Lattice gas on the ruby lattice, with V₁, V₂, V₃ and W

The infinite ruby lattice has sites (−1,−1), (2,−1), (1,1), (3,1), (−1,2), (1,3), repeated with periods (5,0) and (0,5), with metric R² = x² + xy + y². Each site has an occupation n = 0 or 1, and H = Σ V nᵢnⱼ + Σ W nᵢnⱼnₖ, counting each pair once, with couplings labelled by symmetry class. W acts on every image of the right triangle (2,−1), (1,1), (3,1) (2 per site).

class | R² | example | pairs per site
1 | 3 | (2,−1) to (1,1) | 1
2 | 4 | (1,1) to (3,1) | 1
3 | 7 | (4,−1) to (1,1) | 1

Bound the least energy per site E₀ at each density θ from 0 to 1, for (V₁, V₂, V₃, W) = (6, 1, −1, −1), (4, 3, −1, 1), (3, 3, 1, −1), (4, 2, 2, 1) and (20, 19, 12, 5).

With spatial averages θ = ⟨n⟩, P = ⟨nᵢnⱼ⟩ and T = ⟨nᵢnⱼnₖ⟩, the energy per site is E = V₁P₁ + V₂P₂ + V₃P₃ + 2WT. An inequality that holds in every state of a small cluster can be averaged over all the cluster's symmetry images. That makes it a linear constraint on these moments in any configuration, periodic or not. Below, a, b, c, … are the values on a cluster's sites, in order, and brackets give the classes of their pairs. Coexisting domains of two structures attain the chord between their points (θ, E). Kanamori's method proves a chord to be E₀ by writing E minus the chord as a sum of nonnegative terms.

For (6, 1, −1, −1), E = 6P₁ + P₂ − P₃ − 2T. A search of periodic cells suggests these structures, with moments (θ, P₁, P₂, P₃, T):
I: the empty lattice; (0, 0, 0, 0, 0); E = 0
II: particles only where y ≡ 2, 3 mod 5 (6-site cell); (1/3, 0, 0, 1/3, 0); E = −1/3
III: particles only where y ≡ 1, 4, 7, 8 mod 10 (12-site cell); (1/2, 0, 1/6, 1/3, 0); E = −1/6
IV: vacancies only where x + y ≡ 2, 3 mod 5 (6-site cell); (2/3, 1/3, 1/3, 2/3, 1/3); E = 1
V: the full lattice; (1, 1, 1, 1, 1); E = 4

On the right triangle a (2,−1), b (1,1), c (3,1) [ab in class 1; bc in 2; ac in 3], the integer N = a+b−c has ⟨N⟩ = θ and ⟨N²⟩ = 3θ + 2P₁ − 2P₂ − 2P₃, so N(N−1) ≥ 0 gives L₁ = θ + P₁ − P₂ − P₃ ≥ 0.
On the right triangle a (2,−1), b (1,1), c (3,1) [ab in class 1; abc in T], L₂ = ⟨ab(1−c)⟩ = P₁ − T ≥ 0.
Chord I–II is exact, as E + θ = L₁ + 2L₂ + 3P₁ + 2P₂ ≥ 0.
On (1,1), (3,1), (1,3) [all pairs in class 2], (a+b+c−1)(a+b+c−2) ≥ 0 gives L₃ = 1 − 3θ + 3P₂ ≥ 0.
Chord II–III is exact, as E − (θ − 2/3) = L₁ + 2L₂ + (2/3)L₃ + 3P₁ ≥ 0.
On (2,−1), (1,1) [in class 1], L₄ = ⟨(1−a)(1−b)⟩ = 1 − 2θ + P₁ ≥ 0.
Chord III–IV is exact, as E − (7θ − 11/3) = L₁ + 2L₂ + (2/3)L₃ + 3L₄ ≥ 0.
On (1,1), (3,1) [in class 2], L₅ = ⟨(1−a)(1−b)⟩ = 1 − 2θ + P₂ ≥ 0.
Chord IV–V is exact, as E − (9θ − 5) = L₁ + 2L₂ + 3L₄ + 2L₅ ≥ 0.

So at chemical potential μ the ground state has θ = 1/3 for −1 < μ < 1, θ = 1/2 for 1 < μ < 7 and θ = 2/3 for 7 < μ < 9. A linear program at fixed θ also bounds E₀, starting from the range that the one-site moment leaves each term alone (Fréchet's inequalities). The table gives its bound at the θ of II, III and IV as larger clusters are admitted, and the worst gap there, relative to the 17/12 by which III beats a random arrangement with the same θ, which has E = 5/4.

θ | 1/3 | 1/2 | 2/3 | gap
each term alone (Fréchet) | −1 | −3/2 | 1/3 | 94%
plus L on ≤ 3 sites | −1/3 | −1/6 | 1 | 0

For (4, 3, −1, 1), E = 4P₁ + 3P₂ − P₃ + 2T. The candidates are:
I: θ = 0, E = 0
II: θ = 1/3, E = −1/3
III: θ = 1/2, E = 1/6
VI: vacancies only at (−1,−3), (1,−2), (1,1), (2,4), with periods (5,0), (−5,10) (12-site cell); (2/3, 1/3, 1/3, 1/2, 1/6); E = 13/6
VII: vacancies only at (1,−2), (1,1), (2,4), with periods (5,0), (−5,10) (12-site cell); (3/4, 1/2, 1/2, 1/2, 1/4); E = 7/2
V: θ = 1, E = 8

Chord I–II is exact, as E + θ = L₁ + 3P₁ + 4P₂ + 2T ≥ 0.
Chord II–III is exact, as E − (3θ − 4/3) = L₁ + (4/3)L₃ + 3P₁ + 2T ≥ 0.
On (2,−1), (1,1), (3,1) [bc in 2; ac in 3; abc in T], L₆ = ⟨c(1−a)(1−b)⟩ = θ − P₂ − P₃ + T ≥ 0.
On the rectangle a (2,−1), b (4,−1), c (1,1), d (3,1) [ac, bd in 1; ab, cd in 2; ad, bc in 3], N = a+b+c+d has ⟨N⟩ = 4θ and ⟨N²⟩ = 4θ + 4P₁ + 4P₂ + 4P₃, so (N−2)(N−3) ≥ 0 gives L₇ = 3 − 8θ + 2P₁ + 2P₂ + 2P₃ ≥ 0.
Chord III–VI is exact, as E − (12θ − 35/6) = (4/3)L₃ + 3L₄ + 2L₆ + (1/2)L₇ ≥ 0.
Chord VI–VII is exact, as E − (16θ − 17/2) = 3L₄ + 4L₅ + 2L₆ + (1/2)L₇ ≥ 0.
On (4,−1), (1,1) [in class 3], L₈ = ⟨(1−a)(1−b)⟩ = 1 − 2θ + P₃ ≥ 0.
Chord VII–V is exact, as E − (18θ − 10) = 4L₄ + 5L₅ + 2L₆ + L₈ ≥ 0.
So θ = 1/3 for −1 < μ < 3, θ = 1/2 for 3 < μ < 12, θ = 2/3 for 12 < μ < 16 and θ = 3/4 for 16 < μ < 18. At θ = 1/2 the linear program's bound, with Fréchet's inequalities always kept, drops from 1/6 to −1/2 without L₃. No other single L matters there.

For (3, 3, 1, −1), E = 3P₁ + 3P₂ + P₃ − 2T. The candidates are:
I: θ = 0, E = 0
VIII: particles only at (−1,−3), (1,1), (2,4), with periods (5,0), (−5,10) (12-site cell); (1/4, 0, 0, 0, 0); E = 0
IX: particles only at (−1,−3), (1,−2), (1,1), (2,4), with periods (5,0), (−5,10) (12-site cell); (1/3, 0, 0, 1/6, 0); E = 1/6
III: θ = 1/2, E = 5/6
IV: θ = 2/3, E = 2
V: θ = 1, E = 5

Chord I–VIII is exact, as E = 2L₂ + P₁ + 3P₂ + P₃ ≥ 0.
On the sites of L₇, N = a+b+c+d has ⟨N⟩ = 4θ and ⟨N²⟩ = 4θ + 4P₁ + 4P₂ + 4P₃, so (N−1)(N−2) ≥ 0 gives L₉ = 1 − 4θ + 2P₁ + 2P₂ + 2P₃ ≥ 0.
Chord VIII–IX is exact, as E − (2θ − 1/2) = 2L₂ + (1/2)L₉ + 2P₂ ≥ 0.
Chord IX–III is exact, as E − (4θ − 7/6) = 2L₂ + (2/3)L₃ + (1/2)L₉ ≥ 0.
On (2,−1), (1,1), (3,1) [ab in 1; bc in 2; ac in 3; abc in T], L₁₀ = ⟨(1−a)(1−b)(1−c)⟩ = 1 − 3θ + P₁ + P₂ + P₃ − T ≥ 0.
Chord III–IV is exact, as E − (7θ − 8/3) = L₂ + (2/3)L₃ + L₄ + L₁₀ ≥ 0.
Chord IV–V is exact, as E − (9θ − 4) = L₂ + L₄ + 2L₅ + L₁₀ ≥ 0.
So θ = 1/4 for 0 < μ < 2, θ = 1/3 for 2 < μ < 4, θ = 1/2 for 4 < μ < 7 and θ = 2/3 for 7 < μ < 9. At θ = 1/2 the linear program's bound drops from 5/6 to 1/2 without L₃. No other single L matters there.

For (4, 2, 2, 1), E = 4P₁ + 2P₂ + 2P₃ + 2T. The candidates are:
I: θ = 0, E = 0
VIII: θ = 1/4, E = 0
X: particles only where x ≡ 1, 3 mod 5 (6-site cell); (1/2, 0, 1/2, 0, 0); E = 1
VII: θ = 3/4, E = 9/2
V: θ = 1, E = 10

Chord I–VIII is exact, as E = 4P₁ + 2P₂ + 2P₃ + 2T ≥ 0.
Chord VIII–X is exact, as E − (4θ − 1) = L₉ + 2P₁ + 2T ≥ 0.
Chord X–VII is exact, as E − (14θ − 6) = 2L₆ + 2L₇ ≥ 0.
Chord VII–V is exact, as E − (22θ − 12) = 4L₄ + 4L₅ + 2L₆ + 4L₈ ≥ 0.
So θ = 1/4 for 0 < μ < 4, θ = 1/2 for 4 < μ < 14 and θ = 3/4 for 14 < μ < 22.

For (20, 19, 12, 5), E = 20P₁ + 19P₂ + 12P₃ + 10T. The candidates are:
I: θ = 0, E = 0
VIII: θ = 1/4, E = 0
IX: θ = 1/3, E = 2
III: θ = 1/2, E = 43/6
VI: θ = 2/3, E = 62/3
VII: θ = 3/4, E = 28
V: θ = 1, E = 61

Chord I–VIII is exact, as E = 20P₁ + 19P₂ + 12P₃ + 10T ≥ 0.
Chord VIII–IX is exact, as E − (24θ − 6) = 6L₉ + 8P₁ + 7P₂ + 10T ≥ 0.
Chord IX–III is exact, as E − (31θ − 25/3) = (7/3)L₃ + 6L₉ + 8P₁ + 10T ≥ 0.
On the rectangle a (2,−1), b (4,−1), c (1,1), d (3,1), add these lines, whose means follow the arrows:
  a + b + c + d → 4θ
  −2(ac + bd) → −4P₁
  −2(ab + cd) → −4P₂
  −2(ad + bc) → −4P₃
  3(abc + abd + acd + bcd) → 12T
Over 2⁴ states the least sum is 0, so L₁₁ = θ − P₁ − P₂ − P₃ + 3T ≥ 0.
Chord III–VI is exact, as E − (81θ − 100/3) = (7/3)L₃ + 8L₆ + (31/3)L₇ + (2/3)L₁₁ ≥ 0.
Chord VI–VII is exact, as E − (88θ − 38) = 7L₅ + 8L₆ + (31/3)L₇ + (2/3)L₁₁ ≥ 0.
Chord VII–V is exact, as E − (132θ − 71) = 20L₄ + 29L₅ + 10L₆ + 22L₈ ≥ 0.
So θ = 1/4 for 0 < μ < 24, θ = 1/3 for 24 < μ < 31, θ = 1/2 for 31 < μ < 81, θ = 2/3 for 81 < μ < 88 and θ = 3/4 for 88 < μ < 132. At θ = 1/2 the linear program's bound drops from 43/6 to 6 without L₃. No other single L matters there.

The searches whose results were kept took 0.05 s, with candidate clusters and inequalities already listed.